# Completing a square for each off-diagonal term: the out-of-plane π and unpaired electrons of the carbon dioxide anion with its C–O3 bond stretched to 1.95 Å

The carbon dioxide anion (CO₂⁻, SMILES O=[C][O-], with its heavy atoms numbered from the left), with its C–O3 bond stretched from 1.25 to 1.95 Å. It lies in the xy plane. Bond lengths in Å: O1–C 1.25. We keep 5 electrons in 4 atom-centred combinations of ROHF/6-31G orbitals of the doublet, and freeze the other 18. They are 1 = pz(O1), 2 = pz(C), 3 = pz(O3), 4 = p(O3). Only the Coulomb integrals (pp|qq) and the larger exchange integrals (pq|pq) are kept, and the mean field of the others is included in h. Off-diagonal elements of h that are smaller than 20 millihartree are dropped.

H = Σ h_pq E_pq + ½ Σ (pq|rs) (E_pq E_rs − δ_qr E_ps), where E_pq = a†_p↑ a_q↑ + a†_p↓ a_q↓. It is defined by these rounded integrals, in units of 5 millihartree, with h_pq = h_qp and (pq|rs) = (qp|rs) = (rs|pq). Any others are zero.
h11 = −299, h22 = −251, h33 = −387, h44 = −389, h12 = −31, h23 = −9
(11|11) = 161, (11|22) = 71, (11|33) = 35, (11|44) = 37, (22|22) = 126, (22|33) = 51, (22|44) = 54, (33|33) = 150, (33|44) = 135, (44|44) = 149
(34|34) = 7

Proved bounds are rounded outwards, the gaps between them come from the printed numbers, and a number after “at most” is rounded up. Means, estimates and other approximate numbers below are rounded one at a time, so a list of them can miss its exact total in the last digit, and one that shows as zero may just be small. The bounds and gains that are used to compare choices come from unrounded coefficients, so a proof with rounded ones can differ from them. Choices that are combined are tuned again together, so their gains do not simply add.

The aim is to bound the lowest energy E with three up and two down electrons from below, by using the Cauchy–Schwarz inequality to trade every term that moves electrons for terms that only count them.

## A trial state

H is small enough to diagonalize numerically, so we use the ground state and its energy to choose a short trial state, allowing up to nine configurations and 30 determinants in all. For an upper bound, mix these configurations, where |↑↓2↑⟩ means a†_1↑ a†_2↓ a†_3↑ a†_3↓ a†_4↑ acting on the vacuum, and so on:
φ1 = |↑↓2↑⟩ − |↓↑2↑⟩
φ2 = |202↑⟩
φ3 = |022↑⟩
φ4 = |2↑↓↑⟩ − |2↓↑↑⟩
φ5 = |↑2↓↑⟩ − |↓2↑↑⟩
The determinant |↑↓2↑⟩ has the energy −299 − 251 − 2·387 − 389 + 150 + 71 + 2·35 + 37 + 2·51 + 54 + 2·135 − 7 = −966. By the Slater–Condon rules, the lower triangle of ⟨φi|H + 966|φj⟩ is
φ1: 0
φ2: −62, −7
φ3: −62, 0, 152
φ4: 0, −18, 0, 49
φ5: 18, 0, 0, 62, 141
Take ψ = 36 φ1 + 50 φ2 + 11 φ3 + 7 φ4 − 4 φ5. Then ⟨ψ|H + 966|ψ⟩ = −288011 and ⟨ψ|ψ⟩ = 5343, so E ≤ −966 − 288011/5343 ≤ −1019.90.

## The terms to pay for

Write a1 = a_1↑ and b1 = a_1↓, x1 = a1†a1 and y1 = b1†b1 for their occupations, x1′ = 1 − x1, and so on. Let D be the part of H that is diagonal in these occupations. Measured from −966, D has the values
|202↑⟩ −7, |20↑2⟩ −6, |↓↑2↑⟩ 0, |↑↓2↑⟩ 0, |↑↑2↓⟩ 0, |↓↑↑2⟩ 2, |↑↓↑2⟩ 2, |↑↑↓2⟩ 2, |2↓↑↑⟩ 21, |2↑↓↑⟩ 28, |2↑↑↓⟩ 28, |2↑20⟩ 38, |2↑02⟩ 47, |↓2↑↑⟩ 67, |↑2↓↑⟩ 74, |↑2↑↓⟩ 74, |↑220⟩ 83, |↑022⟩ 84, |↑202⟩ 94, |022↑⟩ 152, |02↑2⟩ 155, |0↑22⟩ 198, |22↑0⟩ 222, |220↑⟩ 230

The amplitude of a single hop can depend on the other occupations. Wherever the hop can act, we can rewrite it by using x + x′ = 1 and the fixed numbers of electrons: the x′ add up to 1 and the y add up to 2. We choose the form whose pieces will be cheapest, which usually means factors that are rarely 1 in ψ:
a2†a1: −31 becomes −31 y1′ − 31 y1
b2†b1: −31 becomes −31 x1′ − 31 x2′ − 31 x3′ − 31 x4′
a3†a2: −9 becomes −9 y4′ − 9 y4
b3†b2: −9 becomes −9 y1′ − 9 y1

The rest of H is then Σ t (X + X†), with these terms.

| term | X | t | 2t ⟨X⟩ in ψ |
| --- | --- | --- | --- |
| 1 | a3†b4†b3a4 | 7 | 0.00 |
| 2 | a4†b4†b3a3 | 7 | 0.00 |
| 3 | y1a2†a1 | −31 | −21.21 |
| 4 | y1′a2†a1 | −31 | −4.60 |
| 5 | x1′b2†b1 | −31 | −4.60 |
| 6 | x2′b2†b1 | −31 | −20.89 |
| 7 | x3′b2†b1 | −31 | −0.32 |
| 8 | x4′b2†b1 | −31 | 0.00 |
| 9 | y4a3†a2 | −9 | 0.00 |
| 10 | y4′a3†a2 | −9 | −1.66 |
| 11 | y1b3†b2 | −9 | −1.66 |
| 12 | y1′b3†b2 | −9 | 0.00 |

## Choosing how to factor each term

If X = ±A†B, and α and β are positive with αβ ≥ t², then
α A†A + β B†B + t (X + X†) = (αA ± tB)†(αA ± tB)/α + (β − t²/α) B†B ≥ 0.
So the term can be traded for −α A†A − β B†B, which is diagonal. In a state where these two have the means p and q, the best ratio is α/β = q/p, and the trade costs 2|t| √(pq). We want the factoring with the smallest pq, among those with at most two fermion operators in each factor. To estimate p and q, use ψ, adding 0.001 to the probability of every determinant, without normalizing again, so that none is free.

Term 1, a3†b4†b3a4:
(b4a3)†(b3a4): ⟨x3y4⟩ ≈ 0.009 and ⟨x4y3⟩ ≈ 0.997, which costs about 1.33
−(b3†a3)†(b4†a4): ⟨x3y3′⟩ ≈ 0.0212 and ⟨x4y4′⟩ ≈ 1.0090, which costs about 2.05
(a4†a3)†(b4†b3): ⟨x3x4′⟩ ≈ 0.006 and ⟨y3y4′⟩ ≈ 0.996, which costs about 1.08
(b3†b4)†(a3†a4): ⟨y3′y4⟩ ≈ 0.008 and ⟨x3′x4⟩ ≈ 0.018, which costs about 0.17
−(a4†b4)†(a3†b3): ⟨x4′y4⟩ ≈ 0.003 and ⟨x3′y3⟩ ≈ 0.015, which costs about 0.09
(a4†b3†)†(a3†b4†): ⟨x4′y3′⟩ ≈ 0.003 and ⟨x3′y4′⟩ ≈ 0.015, which costs about 0.09
Take −(a4†b4)†(a3†b3).

Term 3, y1a2†a1:
(b1a2)†(b1a1): ⟨x2y1⟩ ≈ 0.264 and ⟨x1y1⟩ ≈ 0.495, which costs about 22.41
−(a1†b1)†(a2†b1): ⟨x1′y1⟩ ≈ 0.2486 and ⟨x2′y1⟩ ≈ 0.4801, which costs about 21.42
(y1)†(a2†a1): ⟨y1⟩ ≈ 0.7438 and ⟨x1x2′⟩ ≈ 0.7256, which costs about 45.55
(a1†a2)†(y1): ⟨x1′x2⟩ ≈ 0.2742 and ⟨y1⟩ ≈ 0.7438, which costs about 28.00
Take −(a1†b1)†(a2†b1).

Term 6, x2′b2†b1:
(a2†b2)†(a2†b1): ⟨x2′y2⟩ ≈ 0.2547 and ⟨x2′y1⟩ ≈ 0.4801, which costs about 21.68
−(a2†b1†)†(a2†b2†): ⟨x2′y1′⟩ ≈ 0.2456 and ⟨x2′y2′⟩ ≈ 0.4709, which costs about 21.08
(x2′)†(b2†b1): ⟨x2′⟩ ≈ 0.7256 and ⟨y1y2′⟩ ≈ 0.7276, which costs about 45.05
(b1†b2)†(x2′): ⟨y1′y2⟩ ≈ 0.2762 and ⟨x2′⟩ ≈ 0.7256, which costs about 27.76
Take −(a2†b1†)†(a2†b2†).

Term 7, x3′b2†b1:
(a3†b2)†(a3†b1): ⟨x3′y2⟩ ≈ 0.006 and ⟨x3′y1⟩ ≈ 0.012, which costs about 0.53
−(a3†b1†)†(a3†b2†): ⟨x3′y1′⟩ ≈ 0.006 and ⟨x3′y2′⟩ ≈ 0.012, which costs about 0.53
(x3′)†(b2†b1): ⟨x3′⟩ ≈ 0.0182 and ⟨y1y2′⟩ ≈ 0.7276, which costs about 7.13
(b1†b2)†(x3′): ⟨y1′y2⟩ ≈ 0.27620 and ⟨x3′⟩ ≈ 0.01817, which costs about 4.39
Take (a3†b2)†(a3†b1).

Term 11, y1b3†b2:
(b3b1)†(b2b1): ⟨y1y3⟩ ≈ 0.7236 and ⟨y1y2⟩ ≈ 0.0162, which costs about 1.95
−(b2†b1)†(b3†b1): ⟨y1y2′⟩ ≈ 0.7276 and ⟨y1y3′⟩ ≈ 0.0202, which costs about 2.18
(y1)†(b3†b2): ⟨y1⟩ ≈ 0.744 and ⟨y2y3′⟩ ≈ 0.020, which costs about 2.20
(b2†b3)†(y1): ⟨y2′y3⟩ ≈ 0.7276 and ⟨y1⟩ ≈ 0.7438, which costs about 13.24
Take (b3b1)†(b2b1).

## Balancing the squares

Factor the other terms by the same rule. The bound will be the lowest value of what is left of D, so no determinant may be lowered too far. Each proof is tuned with a small margin for rounding and a slight preference for small α and β, which can lower its bound a little. With the ratios that suit ψ, |↑↓↑2⟩ would be left at about −68.9. Shifting the ratios numerically, to make the lowest value as high as possible, gives these.

| term | t | X | α A†A | β B†B | slack in ψ |
| --- | --- | --- | --- | --- | --- |
| 1 | 7 | −(a4†b4)†(a3†b3) | 16.3 x4′y4 | 3.01 x3′y3 | 0.04 |
| 2 | 7 | −(a3†b4)†(a4†b3) | 3.46 x3′y4 | 14.2 x4′y3 | 0.00 |
| 3 | −31 | −(a1†b1)†(a2†b1) | 43.8 x1′y1 | 21.95 x2′y1 | 0.02 |
| 4 | −31 | −(a1†b1†)†(a2†b1†) | 105 x1′y1′ | 9.16 x2′y1′ | 0.00 |
| 5 | −31 | −(a1†b1†)†(a1†b2†) | 101 x1′y1′ | 9.52 x1′y2′ | 0.00 |
| 6 | −31 | −(a2†b1†)†(a2†b2†) | 41.3 x2′y1′ | 23.27 x2′y2′ | 0.02 |
| 7 | −31 | (a3†b2)†(a3†b1) | 62.7 x3′y2 | 15.33 x3′y1 | 0.00 |
| 8 | −31 | (a4†b2)†(a4†b1) | 31 x4′y2 | 31 x4′y1 | 0.00 |
| 9 | −9 | −(a2†b4)†(a3†b4) | 3.12 x2′y4 | 26 x3′y4 | 0.00 |
| 10 | −9 | −(a2†b4†)†(a3†b4†) | 1.31 x2′y4′ | 62 x3′y4′ | 0.03 |
| 11 | −9 | (b3b1)†(b2b1) | 1.56 y1y3 | 52 y1y2 | 0.09 |
| 12 | −9 | −(b1†b2†)†(b1†b3†) | 24.4 y1′y2′ | 3.32 y1′y3′ | 0.00 |

What is left of D is
|202↑⟩ −55.09, |20↑2⟩ −54.34, |↓↑2↑⟩ −54.88, |↑↓2↑⟩ −51.77, |↑↑2↓⟩ −54.9, |↓↑↑2⟩ −51.32, |↑↓↑2⟩ −54.9, |↑↑↓2⟩ −54.87, |2↓↑↑⟩ −54.26, |2↑↓↑⟩ −53.9, |2↑↑↓⟩ −19.3, |2↑20⟩ −8.76, |2↑02⟩ 2.21, |↓2↑↑⟩ −28.8, |↑2↓↑⟩ −53.71, |↑2↑↓⟩ 23.38, |↑220⟩ 37.8, |↑022⟩ −17.25, |↑202⟩ −1.48, |022↑⟩ −54, |02↑2⟩ −54.32, |0↑22⟩ −41.92, |22↑0⟩ 108, |220↑⟩ 37.97
Its lowest value gives E ≥ −966 − 55.09 = −1021.09. That is at most 1.19 below the upper bound. The slacks in the table account for 0.20, and determinants that are left above the lowest for 0.98. Rounding accounts for the remaining 0.01.

## Looking for better squares

No ratios can do much better with these squares, because they can't rule out a mixture of determinants with about these probabilities, in which the terms lower the energy by as much as the squares allow:
|202↑⟩ 0.439, |↓↑2↑⟩ 0.228, |↑↑2↓⟩ 0.0071, |↑↓↑2⟩ 0.246, |↑↑↓2⟩ 0.029, |2↓↑↑⟩ 0.020, |2↑↓↑⟩ 0.0075, |↑2↓↑⟩ 0.0018, |02↑2⟩ 0.021
These are rounded, and any under 0.000001 are left out, so they may not add up to exactly 1.

A new square can help only if it rules that mixture out.
- Another factoring can help only if its pq is smaller for the mixture.
- Putting 1 = a†a + aa† between A† and B, for any spin orbital, gives factors with one more fermion operator, which lower fewer determinants.
- A square of two products lets its term lower the energy, whatever its sign in ψ. If the term doesn't really lower the energy, add a third product that cancels the other two on ψ. Its cross terms change other terms' coefficients.

For each term, we scan all the other factorings, and all the ways to insert 1 just once in its present factoring, to find which cost least for the mixture. We also scan the terms' factors for a third product that cancels well. The candidates are the most promising few of each kind, judged by their costs and by the terms' signs in ψ.

With the best unrounded ratios, the squares so far give about −1020.93. Here are the candidates that the scan picks, with costs from the unrounded probabilities, and each with the rise from that when all the ratios are balanced again (computed, not proved).
1. Factor some of term 1 as (a4†b3†)†(a3†b4†). Its cost for the mixture goes from 0.23 to 0.00. Rise: 0.16.
2. Factor some of term 2 as (a3†b3†)†(a4†b4†). Its cost for the mixture goes from 0.20 to 0.00. Rise: 0.15.
3. Insert y3 + y3′ in term 5, for −(a1†b1†b3)†(a1†b2†b3) − (a1†b1†b3†)†(a1†b2†b3†). Its cost for the mixture goes from 4.33 to 0.01. Rise: 0.01.
4. Insert y3 + y3′ in term 6, for −(a2†b1†b3)†(a2†b2†b3) − (a2†b1†b3†)†(a2†b2†b3†). Its cost for the mixture goes from 20.38 to 0.01. Rise: 0.48.
5. Insert y3 + y3′ in term 9, for −(a2†b4b3)†(a3†b4b3) − (a2†b3†b4)†(a3†b3†b4). Its cost for the mixture goes from 1.53 to 0.00. Rise: 0.76.
We add them in turn, largest rise first, and keep up to four that each gain more than 0.03 plus 6% of the gap to the upper bound, both alone and on top of those already kept. If together they close less than 15% of that gap, we keep none.
Take candidate 5, for a bound of about −1020.17.

What can't be ruled out now is a mixture of determinants with about these probabilities, in which the terms lower the energy by as much as the squares allow:
|202↑⟩ 0.459, |↓↑2↑⟩ 0.245, |↑↓2↑⟩ 0.124, |↑↑2↓⟩ 0.0039, |↑↓↑2⟩ 0.110, |2↓↑↑⟩ 0.022, |2↑↓↑⟩ 0.012, |↑2↓↑⟩ 0.0012, |↑202⟩ 0.0017, |022↑⟩ 0.019, |0↑22⟩ 0.0028
These are rounded, and any under 0.000001 are left out, so they may not add up to exactly 1.

With the best unrounded ratios, the squares so far give about −1020.17. Here are the candidates that the scan picks, with costs from the unrounded probabilities, and each with the rise from that when all the ratios are balanced again (computed, not proved).
1. Factor some of term 1 as (a4†b3†)†(a3†b4†). Its cost for the mixture goes from 0.10 to 0.00. Rise: 0.05.
2. Insert y2 + y2′ in term 3, for −(a1†b2b1)†(a2†b2b1) − (a1†b2†b1)†(a2†b2†b1). Its cost for the mixture goes from 21.27 to 20.79. Rise: 0.13.
3. Insert y3 + y3′ in term 4, for −(a1†b1†b3)†(a2†b1†b3) − (a1†b1†b3†)†(a2†b1†b3†). Its cost for the mixture goes from 4.43 to 3.22. Rise: 0.01.
4. Factor some of term 5 as (a1†b2)†(a1†b1). Its cost for the mixture goes from 4.56 to 4.23. Rise: 0.00.
5. Insert y3 + y3′ in term 6, for −(a2†b1†b3)†(a2†b2†b3) − (a2†b1†b3†)†(a2†b2†b3†). Its cost for the mixture goes from 20.32 to 14.77. Rise: 0.03.
Take candidate 2, for a bound of about −1020.04.

We allow only two rounds, so we stop here.

## The improved proof

| term | t | X | α A†A | β B†B | slack in ψ |
| --- | --- | --- | --- | --- | --- |
| 1 | 7 | −(a4†b4)†(a3†b3) | 12.2 x4′y4 | 4.02 x3′y3 | 0.05 |
| 2 | 7 | −(a3†b4)†(a4†b3) | 9.38 x3′y4 | 5.23 x4′y3 | 0.00 |
| 3 | −31 | −(a1†b2b1)†(a2†b2b1) | 62.5 x1′y1y2 | 15.38 x2′y1y2 | 0.00 |
| 3 | −31 | −(a1†b2†b1)†(a2†b2†b1) | 43.3 x1′y1y2′ | 22.2 x2′y1y2′ | 0.00 |
| 4 | −31 | −(a1†b1†)†(a2†b1†) | 102 x1′y1′ | 9.43 x2′y1′ | 0.00 |
| 5 | −31 | −(a1†b1†)†(a1†b2†) | 103 x1′y1′ | 9.34 x1′y2′ | 0.00 |
| 6 | −31 | −(a2†b1†)†(a2†b2†) | 43.3 x2′y1′ | 22.2 x2′y2′ | 0.00 |
| 7 | −31 | (a3†b2)†(a3†b1) | 62.6 x3′y2 | 15.36 x3′y1 | 0.00 |
| 8 | −31 | (a4†b2)†(a4†b1) | 31 x4′y2 | 31 x4′y1 | 0.00 |
| 9 | −9 | −(a2†b4b3)†(a3†b4b3) | 13.2 x2′y3y4 | 6.14 x3′y3y4 | 0.00 |
| 9 | −9 | −(a2†b3†b4)†(a3†b3†b4) | 1.11 x2′y3′y4 | 73 x3′y3′y4 | 0.00 |
| 10 | −9 | −(a2†b4†)†(a3†b4†) | 1.33 x2′y4′ | 61 x3′y4′ | 0.03 |
| 11 | −9 | (b3b1)†(b2b1) | 1.4 y1y3 | 58 y1y2 | 0.05 |
| 12 | −9 | −(b1†b2†)†(b1†b3†) | 36.5 y1′y2′ | 2.22 y1′y3′ | 0.00 |

What is left of D is
|202↑⟩ −54.13, |20↑2⟩ −51.51, |↓↑2↑⟩ −54.04, |↑↓2↑⟩ −54.06, |↑↑2↓⟩ −53.93, |↓↑↑2⟩ −50.64, |↑↓↑2⟩ −54.06, |↑↑↓2⟩ −54.04, |2↓↑↑⟩ −53.71, |2↑↓↑⟩ −53.78, |2↑↑↓⟩ −15.2, |2↑20⟩ 0.37, |2↑02⟩ −50.74, |↓2↑↑⟩ −53.5, |↑2↓↑⟩ −53.62, |↑2↑↓⟩ 28.58, |↑220⟩ 46.77, |↑022⟩ −40.63, |↑202⟩ −53.2, |022↑⟩ −53, |02↑2⟩ −52.22, |0↑22⟩ −52.84, |22↑0⟩ 102, |220↑⟩ 33.04
Its lowest value gives E ≥ −966 − 54.13 = −1020.13. That is at most 0.23 below the upper bound. The slacks in the table account for 0.13, and determinants that are left above the lowest for 0.07. Rounding accounts for the remaining 0.03.

## Result

So −1020.13 ≤ E ≤ −1019.90 is proved for this Hamiltonian. The window is 0.23 wide (about 1.1 millihartree), against the 46.9 by which the upper bound lies below the lowest determinant. Diagonalizing in floating point gives E ≈ −1019.95, which isn't part of the proof.

# The same method for 5 electrons in 4 orbitals of the radical [CH2]N=S with its N–S bond stretched to 3.50 Å

The radical CH₂NS (SMILES [CH2]N=S), with its N–S bond stretched from 1.55 to 3.50 Å. It lies in the xy plane. Bond lengths in Å: C–N 1.26. We keep 5 electrons in 4 localized ROHF/cc-pVDZ orbitals of the doublet, and freeze the other 26. Filled in the mean field: 1 = sp(N), 2 = πz(C–N). Half filled: 3 = p(S). Empty: 4 = πz*(C–N). Only the repulsion integrals that round to at least 30 millihartree in size are kept, and the mean field of the others is included in h.

H = Σ h_pq E_pq + ½ Σ (pq|rs) (E_pq E_rs − δ_qr E_ps), where E_pq = a†_p↑ a_q↑ + a†_p↓ a_q↓. It is defined by these rounded integrals, in units of 10 millihartree, with h_pq = h_qp and (pq|rs) = (qp|rs) = (rs|pq). Any others are zero.
h11 = −262, h22 = −212, h33 = −98, h44 = −173, h24 = 36
(11|11) = 78, (11|22) = 49, (11|33) = 16, (11|44) = 48, (22|22) = 52, (22|33) = 13, (22|44) = 51, (33|33) = 48, (33|44) = 13, (44|44) = 54
(12|12) = 5, (14|14) = 5, (24|24) = 15
(11|24) = −18, (22|24) = −5
(12|14) = −5

The aim is to bound the lowest energy E with three up and two down electrons from below, by using the Cauchy–Schwarz inequality to trade every term that moves electrons for terms that only count them.

## A trial state

H is small enough to diagonalize numerically, so we use the ground state and its energy to choose a short trial state, allowing up to nine configurations and 30 determinants in all. For an upper bound, mix these configurations, where |22↑0⟩ means a†_1↑ a†_1↓ a†_2↑ a†_2↓ a†_3↑ acting on the vacuum, and so on:
φ1 = |22↑0⟩
φ2 = |20↑2⟩
φ3 = |02↑2⟩
φ4 = |2↑↑↓⟩ − |2↓↑↑⟩
The determinant |22↑0⟩ has the energy −2·262 − 2·212 − 98 + 78 + 52 + 4·49 + 2·16 + 2·13 − 2·5 = −672. By the Slater–Condon rules, the lower triangle of ⟨φi|H + 672|φj⟩ is
φ1: 0
φ2: 15, 76
φ3: 5, 5, 136
φ4: 0, −10, −10, 102
Take ψ = 100 φ1 − 19 φ2 − 3 φ3 − 2 φ4. Then ⟨ψ|H + 672|ψ⟩ = −31242 and ⟨ψ|ψ⟩ = 10378, so E ≤ −672 − 31242/10378 ≤ −675.01.

## The terms to pay for

Measured from −672, D has the values
|22↑0⟩ 0, |2↑↓↑⟩ 21, |2↓↑↑⟩ 36, |2↑↑↓⟩ 36, |220↑⟩ 45, |↑2↓↑⟩ 45, |2↑20⟩ 49, |↓2↑↑⟩ 50, |↑2↑↓⟩ 50, |↑220⟩ 67, |20↑2⟩ 76, |2↑02⟩ 84, |↑↑↓2⟩ 85, |202↑⟩ 86, |↓↑↑2⟩ 90, |↑↓↑2⟩ 90, |↓↑2↑⟩ 94, |↑↓2↑⟩ 104, |↑↑2↓⟩ 104, |↑202⟩ 104, |02↑2⟩ 136, |022↑⟩ 144, |↑022⟩ 145, |0↑22⟩ 185

The amplitude of a single hop can depend on the other occupations. Wherever the hop can act, we can rewrite it by using x + x′ = 1 and the fixed numbers of electrons: the x′ add up to 1 and the y add up to 2. We choose the form whose pieces will be cheapest, which usually means factors that are rarely 1 in ψ:
a4†a2: 36 − 13 x1 − 18 y1 − 5 y2 becomes 18 y1′ + 5 y2′
b4†b2: 36 − 18 x1 − 13 y1 − 5 x2 becomes 18 x1′ + 13 y1′ + 5 x2′

The rest of H is then Σ t (X + X†), with these terms.

| term | X | t | 2t ⟨X⟩ in ψ |
| --- | --- | --- | --- |
| 1 | a1†b2†b1a2 | 5 | 0.00 |
| 2 | a1†b4†b1a2 | −5 | 0.00 |
| 3 | a4†b1†b2a1 | −5 | 0.00 |
| 4 | a1†b4†b1a4 | 5 | 0.00 |
| 5 | a2†b2†b1a1 | 5 | 0.05 |
| 6 | a2†b4†b1a1 | −5 | −0.01 |
| 7 | a4†b2†b1a1 | −5 | −0.01 |
| 8 | a2†b4†b2a4 | 15 | 0.01 |
| 9 | a4†b4†b1a1 | 5 | −0.29 |
| 10 | a4†b4†b2a2 | 15 | −5.49 |
| 11 | y1′a4†a2 | 18 | 0.00 |
| 12 | y2′a4†a2 | 5 | −0.04 |
| 13 | x1′b4†b2 | 18 | 0.00 |
| 14 | y1′b4†b2 | 13 | 0.00 |
| 15 | x2′b4†b2 | 5 | −0.04 |

## Choosing how to factor each term

Term 8, a2†b4†b2a4:
(b4a2)†(b2a4): ⟨x2y4⟩ ≈ 0.0103 and ⟨x4y2⟩ ≈ 0.0103, which costs about 0.31
−(b2†a2)†(b4†a4): ⟨x2y2′⟩ ≈ 0.0094 and ⟨x4y4′⟩ ≈ 0.0094, which costs about 0.28
(a4†a2)†(b4†b2): ⟨x2x4′⟩ ≈ 0.970 and ⟨y2y4′⟩ ≈ 0.972, which costs about 29.13
(b2†b4)†(a2†a4): ⟨y2′y4⟩ ≈ 0.043 and ⟨x2′x4⟩ ≈ 0.041, which costs about 1.26
−(a4†b4)†(a2†b2): ⟨x4′y4⟩ ≈ 0.0034 and ⟨x2′y2⟩ ≈ 0.0034, which costs about 0.10
(a4†b2†)†(a2†b4†): ⟨x4′y2′⟩ ≈ 0.0034 and ⟨x2′y4′⟩ ≈ 0.0034, which costs about 0.10
Take −(a4†b4)†(a2†b2).

Term 9, a4†b4†b1a1:
(b4a4)†(b1a1): ⟨x4y4⟩ ≈ 0.0447 and ⟨x1y1⟩ ≈ 1.0081, which costs about 2.12
−(b1†a4)†(b4†a1): ⟨x4y1′⟩ ≈ 0.0099 and ⟨x1y4′⟩ ≈ 0.9730, which costs about 0.98
(a1†a4)†(b4†b1): ⟨x1′x4⟩ ≈ 0.007 and ⟨y1y4′⟩ ≈ 0.972, which costs about 0.82
(b1†b4)†(a4†a1): ⟨y1′y4⟩ ≈ 0.009 and ⟨x1x4′⟩ ≈ 0.970, which costs about 0.93
−(a1†b4)†(a4†b1): ⟨x1′y4⟩ ≈ 0.0039 and ⟨x4′y1⟩ ≈ 0.9670, which costs about 0.61
(a1†b1†)†(a4†b4†): ⟨x1′y1′⟩ ≈ 0.0039 and ⟨x4′y4′⟩ ≈ 0.9666, which costs about 0.61
Take (a1†b1†)†(a4†b4†).

Term 10, a4†b4†b2a2:
(b4a4)†(b2a2): ⟨x4y4⟩ ≈ 0.04465 and ⟨x2y2⟩ ≈ 0.97344, which costs about 6.25
−(b2†a4)†(b4†a2): ⟨x4y2′⟩ ≈ 0.0438 and ⟨x2y4′⟩ ≈ 0.9726, which costs about 6.19
(a2†a4)†(b4†b2): ⟨x2′x4⟩ ≈ 0.0412 and ⟨y2y4′⟩ ≈ 0.9720, which costs about 6.00
(b2†b4)†(a4†a2): ⟨y2′y4⟩ ≈ 0.0432 and ⟨x2x4′⟩ ≈ 0.9700, which costs about 6.14
−(a2†b4)†(a4†b2): ⟨x2′y4⟩ ≈ 0.0378 and ⟨x4′y2⟩ ≈ 0.9666, which costs about 5.73
(a2†b2†)†(a4†b4†): ⟨x2′y2′⟩ ≈ 0.0378 and ⟨x4′y4′⟩ ≈ 0.9666, which costs about 5.73
Take −(a2†b4)†(a4†b2).

Term 11, y1′a4†a2:
(b1†a4)†(b1†a2): ⟨x4y1′⟩ ≈ 0.010 and ⟨x2y1′⟩ ≈ 0.010, which costs about 0.36
−(a2†b1†)†(a4†b1†): ⟨x2′y1′⟩ ≈ 0.003 and ⟨x4′y1′⟩ ≈ 0.003, which costs about 0.11
(y1′)†(a4†a2): ⟨y1′⟩ ≈ 0.01287 and ⟨x2x4′⟩ ≈ 0.96996, which costs about 4.02
(a2†a4)†(y1′): ⟨x2′x4⟩ ≈ 0.041 and ⟨y1′⟩ ≈ 0.013, which costs about 0.83
Take −(a2†b1†)†(a4†b1†).

Term 12, y2′a4†a2:
(b2†a4)†(b2†a2): ⟨x4y2′⟩ ≈ 0.044 and ⟨x2y2′⟩ ≈ 0.009, which costs about 0.20
−(a2†b2†)†(a4†b2†): ⟨x2′y2′⟩ ≈ 0.038 and ⟨x4′y2′⟩ ≈ 0.003, which costs about 0.11
(y2′)†(a4†a2): ⟨y2′⟩ ≈ 0.047 and ⟨x2x4′⟩ ≈ 0.970, which costs about 2.14
(a2†a4)†(y2′): ⟨x2′x4⟩ ≈ 0.041 and ⟨y2′⟩ ≈ 0.047, which costs about 0.44
Take −(a2†b2†)†(a4†b2†).

## Balancing the squares

Factor the other terms by the same rule. With the ratios that suit ψ, |↑↓↑2⟩ would be left at about −47.1. Shifting the ratios numerically, to make the lowest value as high as possible, gives these.

| term | t | X | α A†A | β B†B | slack in ψ |
| --- | --- | --- | --- | --- | --- |
| 1 | 5 | (a2†b1†)†(a1†b2†) | 1.29 x2′y1′ | 19.5 x1′y2′ | 0.00 |
| 2 | −5 | (a2†b1†)†(a1†b4†) | 1.56 x2′y1′ | 16.1 x1′y4′ | 0.00 |
| 3 | −5 | (a1†b2†)†(a4†b1†) | 13.9 x1′y2′ | 1.8 x4′y1′ | 0.00 |
| 4 | 5 | (a4†b1†)†(a1†b4†) | 2.18 x4′y1′ | 11.5 x1′y4′ | 0.00 |
| 5 | 5 | (a1†b1†)†(a2†b2†) | 1.96 x1′y1′ | 12.8 x2′y2′ | 0.50 |
| 6 | −5 | (a1†b1†)†(a2†b4†) | 1.03 x1′y1′ | 24.3 x2′y4′ | 0.00 |
| 7 | −5 | (a1†b1†)†(a4†b2†) | 1.83 x1′y1′ | 13.7 x4′y2′ | 0.00 |
| 8 | 15 | −(a4†b4)†(a2†b2) | 20.9 x4′y4 | 10.77 x2′y2 | 0.02 |
| 9 | 5 | (a1†b1†)†(a4†b4†) | 95 x1′y1′ | 0.27 x4′y4′ | 0.05 |
| 10 | 15 | −(a2†b4)†(a4†b2) | 57.4 x2′y4 | 3.92 x4′y2 | 0.28 |
| 11 | 18 | −(a2†b1†)†(a4†b1†) | 12.86 x2′y1′ | 25.2 x4′y1′ | 0.00 |
| 12 | 5 | −(a2†b2†)†(a4†b2†) | 4.67 x2′y2′ | 5.36 x4′y2′ | 0.13 |
| 13 | 18 | −(a1†b2†)†(a1†b4†) | 21.7 x1′y2′ | 14.94 x1′y4′ | 0.00 |
| 14 | 13 | −(b1†b2†)†(b1†b4†) | 33.3 y1′y2′ | 5.08 y1′y4′ | 0.00 |
| 15 | 5 | (a2†b4)†(a2†b2) | 5 x2′y4 | 5.01 x2′y2 | 0.14 |

What is left of D is
|22↑0⟩ −4.19, |2↑↓↑⟩ 21, |2↓↑↑⟩ −4.08, |2↑↑↓⟩ −3.96, |220↑⟩ 45, |↑2↓↑⟩ 39.92, |2↑20⟩ 29.67, |↓2↑↑⟩ 7.46, |↑2↑↓⟩ −4, |↑220⟩ 28.55, |20↑2⟩ −3.87, |2↑02⟩ 84, |↑↑↓2⟩ 51.7, |202↑⟩ 44.23, |↓↑↑2⟩ 34.9, |↑↓↑2⟩ −3.89, |↓↑2↑⟩ −3.64, |↑↓2↑⟩ 43.13, |↑↑2↓⟩ 1.56, |↑202⟩ 104, |02↑2⟩ 36.18, |022↑⟩ −3.44, |↑022⟩ 16.12, |0↑22⟩ −3.22
Its lowest value gives E ≥ −672 − 4.19 = −676.19. That is at most 1.18 below the upper bound. The slacks in the table account for 1.12, and determinants that are left above the lowest for 0.05. Rounding accounts for the remaining 0.01.

## Looking for better squares

No ratios can do much better with these squares, because they can't rule out a mixture of determinants with about these probabilities, in which the terms lower the energy by as much as the squares allow:
|22↑0⟩ 0.899, |2↓↑↑⟩ 0.00010, |2↑↑↓⟩ 0.00033, |↑2↑↓⟩ 0.031, |20↑2⟩ 0.00038, |↑↓↑2⟩ 0.062, |↓↑2↑⟩ 0.0037, |022↑⟩ 0.0021, |0↑22⟩ 0.00032
These are rounded, and any under 0.000001 are left out, so they may not add up to exactly 1.

With the best unrounded ratios, the squares so far give about −676.15. Here are the candidates that the scan picks, with costs from the unrounded probabilities, and each with the rise from that when all the ratios are balanced again (computed, not proved).
1. Square a1†b1† + a2†b2† + 0.22 a4†b4† for term 5. That term's full cost for the mixture is 0.01, and it contributes 0.05 in ψ. Rise: 1.02.
2. Square a1†b1† − a2†b4† − 0.05 a2†b2† for term 6. That term's full cost for the mixture is 0.01, and it contributes −0.01 in ψ. Rise: 0.00.
3. Square a1†b1† − a4†b2† − 0.05 a2†b2† for term 7. That term's full cost for the mixture is 0.01, and it contributes −0.01 in ψ. Rise: 0.00.
4. Factor some of term 8 as (a4†b2†)†(a2†b4†). Its cost for the mixture goes from 1.34 to 0.01. Rise: 0.77.
5. Insert y4 + y4′ in term 8, for −(y4a4†)†(a2†b4†b2). Its cost for the mixture goes from 1.34 to 0.05. Rise: 0.73.
6. Factor some of term 10 as (a2†b2†)†(a4†b4†). Its cost for the mixture goes from 7.24 to 0.56. Rise: 0.91.
7. Insert y2 + y2′ in term 10, for −(a2†b2†b4)†(y2a4†). Its cost for the mixture goes from 7.24 to 0.57. Rise: 0.91.
8. Insert y4 + y4′ in term 15, for (y4a2†)†(a2†b4†b2). Its cost for the mixture goes from 0.62 to 0.03. Rise: 0.48.
Take candidate 1, for a bound of about −675.13.

What can't be ruled out now is a mixture of determinants with about these probabilities, in which the terms lower the energy by as much as the squares allow:
|22↑0⟩ 0.954, |2↓↑↑⟩ 0.00028, |2↑↑↓⟩ 0.0025, |↑2↑↓⟩ 0.0022, |20↑2⟩ 0.034, |↑↓↑2⟩ 0.0054, |022↑⟩ 0.0012, |0↑22⟩ 0.00047
These are rounded, and any under 0.000001 are left out, so they may not add up to exactly 1.

With the best unrounded ratios, the squares so far give about −675.13. Here are the candidates that the scan picks, with costs from the unrounded probabilities, and each with the rise from that when all the ratios are balanced again (computed, not proved).
1. Square a1†b1† − a2†b4† − 0.05 a2†b2† for term 6. That term's full cost for the mixture is 0.01, and it contributes −0.01 in ψ. Rise: 0.00.
2. Square a1†b1† − a4†b2† − 0.05 a2†b2† for term 7. That term's full cost for the mixture is 0.02, and it contributes −0.01 in ψ. Rise: 0.00.
3. Insert y4 + y4′ in term 8, for −(y4a4†)†(a2†b4†b2). Its cost for the mixture goes from 0.15 to 0.03. Rise: 0.04.
4. Factor some of term 9 as −(a1†b4)†(a4†b1). Its cost for the mixture goes from 0.40 to 0.21. Rise: 0.00.
5. Insert y3 + y3′ in term 9, for (a1†b1†b3)†(a4†b4†b3) − (a1†b1†b3†)†(a4†b3†b4†). Its cost for the mixture goes from 0.40 to 0.00. Rise: 0.01.
6. Factor some of term 10 as (a2†b2†)†(a4†b4†). Its cost for the mixture goes from 5.83 to 5.41. Rise: 0.05.
7. Insert y2 + y2′ in term 10, for −(a2†b2†b4)†(y2a4†). Its cost for the mixture goes from 5.83 to 5.42. Rise: 0.05.
Take candidate 6, for a bound of about −675.08.

We allow only two rounds, so we stop here.

## The improved proof

With |A|² = A†A, subtract
16.2|a1†b1† + a2†b2† + 0.22 a4†b4†|², which takes 16.2 x1′y1′ + 16.2 x2′y2′ + 0.78408 x4′y4′ from D
That leaves t = −11.2 for term 5, t = 1.436 for term 9 and t = 11.436 for term 10.

| term | t | X | α A†A | β B†B | slack in ψ |
| --- | --- | --- | --- | --- | --- |
| 1 | 5 | (a2†b1†)†(a1†b2†) | 8.99 x2′y1′ | 2.79 x1′y2′ | 0.00 |
| 2 | −5 | (a2†b1†)†(a1†b4†) | 16.1 x2′y1′ | 1.56 x1′y4′ | 0.00 |
| 3 | −5 | (a1†b2†)†(a4†b1†) | 3.17 x1′y2′ | 7.91 x4′y1′ | 0.00 |
| 4 | 5 | (a4†b1†)†(a1†b4†) | 14.2 x4′y1′ | 1.77 x1′y4′ | 0.00 |
| 5 | −11.2 | (a1†b1†)†(a2†b2†) | 58.6 x1′y1′ | 2.15 x2′y2′ | 0.00 |
| 6 | −5 | (a1†b1†)†(a2†b4†) | 6.51 x1′y1′ | 3.85 x2′y4′ | 0.00 |
| 7 | −5 | (a1†b1†)†(a4†b2†) | 6.48 x1′y1′ | 3.86 x4′y2′ | 0.00 |
| 8 | 15 | −(a4†b4)†(a2†b2) | 15 x4′y4 | 15 x2′y2 | 0.02 |
| 9 | 1.436 | (a1†b1†)†(a4†b4†) | 38 x1′y1′ | 0.06 x4′y4′ | 0.01 |
| 10 | 11.436 | (a2†b2†)†(a4†b4†) | 58 x2′y2′ | 2.26 x4′y4′ | 0.01 |
| 11 | 18 | −(a2†b1†)†(a4†b1†) | 20.4 x2′y1′ | 15.89 x4′y1′ | 0.00 |
| 12 | 5 | −(a2†b2†)†(a4†b2†) | 1.25 x2′y2′ | 20.1 x4′y2′ | 0.01 |
| 13 | 18 | −(a1†b2†)†(a1†b4†) | 32.3 x1′y2′ | 10.04 x1′y4′ | 0.00 |
| 14 | 13 | −(b1†b2†)†(b1†b4†) | 23.1 y1′y2′ | 7.32 y1′y4′ | 0.00 |
| 15 | 5 | (a2†b4)†(a2†b2) | 1.25 x2′y4 | 20 x2′y2 | 0.01 |

What is left of D is
|22↑0⟩ −3.10408, |2↑↓↑⟩ 21, |2↓↑↑⟩ −2.85, |2↑↑↓⟩ −2.96, |220↑⟩ 45, |↑2↓↑⟩ 37.68, |2↑20⟩ 21.93592, |↓2↑↑⟩ 36.63, |↑2↑↓⟩ −3, |↑220⟩ 18.57592, |20↑2⟩ −2.85, |2↑02⟩ 84, |↑↑↓2⟩ 61.9, |202↑⟩ 4.55, |↓↑↑2⟩ 51.74, |↑↓↑2⟩ 8.26, |↓↑2↑⟩ 42.37, |↑↓2↑⟩ 12.34, |↑↑2↓⟩ 3.94, |↑202⟩ 104, |02↑2⟩ 10.21, |022↑⟩ −2.48, |↑022⟩ −2.44, |0↑22⟩ −2.15
Its lowest value gives E ≥ −672 − 3.10408 = −675.10408. That is at most 0.10 below the upper bound. The slacks in the table account for 0.06, the squares of three products for 0.00, and determinants that are left above the lowest for 0.02. Rounding accounts for the remaining 0.02.

## Result

So, rounding outwards, −675.11 ≤ E ≤ −675.01 is proved for this Hamiltonian. The window is 0.10 wide (about 1.0 millihartree), against the 3.01 by which the upper bound lies below the lowest determinant. Diagonalizing in floating point gives E ≈ −675.01, which isn't part of the proof.